The spinless Salpeter equation for a particle of mass 1 in the tanh-regularized Coulomb potential

In the continuum in three dimensions (ħ = c = 1), H = √(p² + 1) + V(r), with V = −0.9 tanh(0.2r)/r. Bound the lowest level E for ℓ = 0, 1 and 2. Gaps are relative to the binding energy below 1.

Bounds are rounded outwards (lower ones down, upper ones up). Gaps and other percentages come from the printed numbers.

Two local substitutes for the root give lower bounds. One is Herbst's inequality, which in the sector ℓ is |p| ≥ C/r with C = 2Γ(ℓ/2 + 1)²/Γ(ℓ/2 + ½)². It's applied after √(p² + 1) ≥ s|p| + √(1 − s²) for any s in [0, 1]. The other uses that the square root is operator monotone: for any φ(r), 1 + p² ≥ M = 1 + φ′ + (2ℓ + 2)φ/r − φ², so H ≥ V + √M if M ≥ 0. From above, the root lies below each tangent (1 + p² + μ²)/(2μ), which gives a Schrödinger operator, and Ritz's method can take it exactly in momentum space. All bounds are proved in interval arithmetic. Brackets show the gap to the best bound on the other side.

For ℓ = 0, where the binding energy is about 0.102 (uncertified):
- With C = 2/π and s = 0.2, V + 0.2C/r ≥ −0.1192, with its minimum at r ≈ 3.3, and the mass adds about 0.9798, so E ≥ 0.860 (37%).
- φ = 5.5r/(100 + r²) gives M = 1 + 16.5/(100 + r²) − 41.25r²/(100 + r²)² and E ≥ 0.8952 (2.7%), tightest at r ≈ 5.7.
- φ = 2.1r/(100 + r²) + 0.03674r e^(−0.05r) gives M = 1 + 0.11022e^(−0.05r) − 0.001837r e^(−0.05r) − 0.0013498276r²e^(−0.1r) + 6.3/(100 + r²) − 0.154308r²e^(−0.05r)/(100 + r²) − 8.61r²/(100 + r²)² and E ≥ 0.89767 (0.24%), tightest at r ≈ 4.2 and 8.9.
- The best φ solves a Klein–Gordon problem: a validated node count shows 1 + p² ≥ max(0.897901 − V, 0)², so E ≥ 0.897901 (0.013%).
- The nonrelativistic tangent μ = 1 adds 1 to the level of p²/2 + V, at most −0.1013256, so E ≤ 0.898675 (0.76%).
- The tangent μ = 1.029 adds about 1.0004086 to the level of p²/2.058 + V, at most −0.1021463, so E ≤ 0.898263 (0.35%).
- The radial function e^(−0.25r) has ⟨V⟩ ≈ −0.1288564 and ⟨p²⟩ = 0.0625, so Jensen's inequality would put its kinetic term below 1.0307765. Its momentum density, ∝ p²/(p² + 0.0625)⁴, gives about 1.0297428, so E ≤ 0.900887 (2.9%).
- Polynomials of 4, 6 and 8 terms times e^(−0.5r) give E ≤ 0.89791460, 0.89791412 and 0.89791399 (1.3 s).
So 0.897901 ≤ E ≤ 0.89791399, a gap of 0.013%. The last Ritz step gained 1.0% of that.

For ℓ = 1, where the binding energy is about 0.0658 (uncertified):
- With C = π/2 and s = 0.26, V + 0.26C/r ≥ −0.05701, with its minimum at r ≈ 5.9, and the mass adds about 0.965609, so E ≥ 0.9085 (39%).
- φ = 0.32r/√(25 + r²) gives M = 1 + 1.6/√(25 + r²) − 0.1024r²/(25 + r²) − 0.32r²/(25 + r²)^(3/2) and E ≥ 0.9314 (4.2%), tightest at r ≈ 8.1.
- φ = 0.21r/√(25 + r²) + 4.99r/(400 + r²) gives M = 1 + 1.05/√(25 + r²) − 0.0441r²/(25 + r²) + 24.95/(400 + r²) − 0.21r²/(25 + r²)^(3/2) − 2.0958r²/((400 + r²)√(25 + r²)) − 34.8801r²/(400 + r²)² and E ≥ 0.93363 (0.83%), tightest at r ≈ 6.7 and 17.
- The best φ gives E ≥ 0.9341662 (0.013%).
- The nonrelativistic tangent μ = 1 adds 1 to the level of p²/2 + V, at most −0.06489583, so E ≤ 0.9351042 (1.4%).
- The tangent μ = 1.035 adds about 1.00059179 to the level of p²/2.07 + V, at most −0.06606818, so E ≤ 0.9345237 (0.54%).
- The radial function r e^(−0.27r) has ⟨V⟩ ≈ −0.09985266 and ⟨p²⟩ = 0.0729, so Jensen's inequality would put its kinetic term below 1.03580887. Its momentum density, ∝ p⁴/(p² + 0.0729)⁶, gives about 1.03514371, so E ≤ 0.9352911 (1.7%).
- Polynomials of 4, 6 and 8 terms times r e^(−0.5r) give E ≤ 0.934203331, 0.934174709 and 0.934174656 (1.3 s).
So 0.9341662 ≤ E ≤ 0.934174656, a gap of 0.013%. The last Ritz step gained 0.63% of that.

For ℓ = 2, where the binding energy is about 0.0408 (uncertified):
- With C = 8/π and s = 0.28, V + 0.28C/r ≥ −0.01554, with its minimum at r ≈ 9.5, and the mass adds about 0.96000, so E ≥ 0.9444 (36%).
- φ = 0.283r/√(25 + r²) gives M = 1 + 1.981/√(25 + r²) − 0.080089r²/(25 + r²) − 0.283r²/(25 + r²)^(3/2) and E ≥ 0.95849 (1.8%), tightest at r ≈ 12.
- φ = 0.23r/√(25 + r²) + 2.01r/(400 + r²) gives M = 1 + 1.61/√(25 + r²) − 0.0529r²/(25 + r²) + 14.07/(400 + r²) − 0.23r²/(25 + r²)^(3/2) − 0.9246r²/((400 + r²)√(25 + r²)) − 8.0601r²/(400 + r²)² and E ≥ 0.95897 (0.59%), tightest at r ≈ 9.3 and 20.
- The best φ gives E ≥ 0.9592064 (0.0097%).
- The nonrelativistic tangent μ = 1 adds 1 to the level of p²/2 + V, at most −0.04006083, so E ≤ 0.9599392 (1.8%).
- The tangent μ = 1.032 adds about 1.000496124 to the level of p²/2.064 + V, at most −0.041034720, so E ≤ 0.9594615 (0.63%).
- The radial function r² e^(−0.25r) has ⟨V⟩ ≈ −0.07099874 and ⟨p²⟩ = 0.0625, so Jensen's inequality would put its kinetic term below 1.03077641. Its momentum density, ∝ p⁶/(p² + 0.0625)⁸, gives about 1.03044987, so E ≤ 0.9594512 (0.60%).
- Polynomials of 4, 6 and 8 terms times r² e^(−0.4r) give E ≤ 0.95922592, 0.95921051 and 0.95921037 (1.4 s).
So 0.9592064 ≤ E ≤ 0.95921037, a gap of 0.0097%. The last Ritz step gained 3.5% of that.

The step from ℓ = 0 to ℓ = 1 is therefore between 0.036252 and 0.036274.